Gap at charge neutrality of a Dirac cone in a rectangular superlattice with plane group p2mm

In the infinite plane, H = σ·p + U + mσz with p = −i∇ and

U = 0.5 C₂
m = 0.3 + 0.3 C₁
C₁ = cos x
C₂ = cos x cos y

The coordinates are the phases of the reciprocal basis vectors b₁ and b₂, the second anticlockwise of the first, and energies are in units of ħ|b₁| times the cone's velocity. Reciprocal vectors G = (h, j) have integer entries, and |G|² = h² + 0.5j². Number the bands in order as …, −1, 1, …, continuing from the bare cones. Bound Δ = min E₁(k) − max E₋₁(k).

Bounds, including those on ‖W‖ and |k| below, are rounded outwards (lower ones down, upper ones up). Percentages and bounds on Δ come from the printed numbers.

Term-by-term estimates bound the two entries of W = U + mσz: −0.5 ≤ 0.3 + 0.3 C₁ + 0.5 C₂ ≤ 1.1 and −1.1 ≤ −0.3 − 0.3 C₁ + 0.5 C₂ ≤ 0.5. So ‖W‖ ≤ 1.1.

H has no lowest level, so a truncated matrix A gives no bound by itself. In the window |E| < 0.57, and for |k| ≤ 0.613, an omitted wave keeps a margin d = |G| − 0.613 − 1.1 − 0.57. If every d is positive, the omitted block of H − E has an inverse between ±1/d, even while W is being switched on. So by the Schur complement, with N states kept, bands −1 and 1 lie between levels N/2 and N/2 + 1 of A − R and the same levels of A + R, where R = Σ W|p⟩⟨p|W/d over the omitted states. A bound counts only if it falls inside the window. Where a coarse search puts the edges:

states | least d | E₋₁ at Γ, in A | certified | E₁ at Γ, in A | certified
22 | (√3 − 0.613) − 1.67 ≈ −0.55 | −0.2534 | no bound | 0.2534 | no bound
46 | (√5.5 − 0.613) − 1.67 ≈ 0.06 | −0.2529 | [−0.2574, −0.2483] | 0.2529 | [0.2483, 0.2574]
94 | (√11 − 0.613) − 1.67 ≈ 1.03 | −0.25269 | [−0.25271, −0.25268] | 0.25269 | [0.25268, 0.25271]

In A, E₋₁ is too low with 22 or 46 states, and E₁ is too high with 22 or 46 states. The lattice's symmetries, with the spin turned to match and time reversed for each reflection, leave 1/4 of the zone, a quadrilateral with corners Γ = (0, 0), Y = (0, 1/2), X = (1/2, 0) and S = (1/2, 1/2).

k | bare cones | E₋₁ | E₁
Γ | 0, 0 | [−0.253, −0.252] | [0.252, 0.253]
Y | −0.35, 0.35 | [−0.397, −0.396] | [0.396, 0.397]
X | −0.50, 0.50 | [−0.413, −0.412] | [0.412, 0.413]
S | −0.61, 0.61 | [−0.489, −0.487] | [0.487, 0.489]

A is affine in k. On a triangle, the top Ritz value of A + R in the centre's states up to band −1 is convex, and so greatest at a corner. Six triangles give E₋₁ ≤ −0.212:

corners | top Ritz value there
Γ, (0, 1/4), (1/4, 1/4) | −0.222, −0.287, −0.335
Γ, (1/4, 0), (1/4, 1/4) | −0.212, −0.314, −0.344
(0, 1/4), Y, (1/4, 1/4) | −0.291, −0.382, −0.331
(1/4, 0), X, (1/4, 1/4) | −0.319, −0.399, −0.342
(1/4, 1/4), Y, S | −0.355, −0.341, −0.459
(1/4, 1/4), X, S | −0.352, −0.378, −0.467

For E₁, add to A − R a large multiple of the projector on the centre's states up to band −1. By its rank, the least eigenvalue is still at most the level that bounds E₁. That is concave, and so least at a corner. Six triangles give E₁ ≥ 0.212:

corners | least eigenvalue there
Γ, (0, 1/4), (1/4, 1/4) | 0.222, 0.287, 0.334
Γ, (1/4, 0), (1/4, 1/4) | 0.212, 0.314, 0.344
(0, 1/4), Y, (1/4, 1/4) | 0.291, 0.381, 0.330
(1/4, 0), X, (1/4, 1/4) | 0.319, 0.399, 0.342
(1/4, 1/4), Y, S | 0.355, 0.340, 0.458
(1/4, 1/4), X, S | 0.352, 0.378, 0.467

Conversely, E₋₁ ≥ −0.25271 at Γ and E₁ ≤ 0.25271 there too, so Δ ≤ 0.50542. The slack is the distance to that, as a share of its size. Now bisect the worst cell repeatedly, each half keeping its parent's bound if that is better.

triangles | max E₋₁ ≤ | min E₁ ≥ | Δ ≥ | slack | time
6 + 6 | −0.212 | 0.212 | 0.424 | 16% | 0.1 s
24 + 24 | −0.25257 | 0.25257 | 0.50514 | 0.055% | 0.7 s

So 0.50514 ≤ Δ ≤ 0.50542. Discarding the cells whose bounds rule them out puts the maximum within 0.016 of Γ and the minimum within 0.016 of Γ, up to symmetry.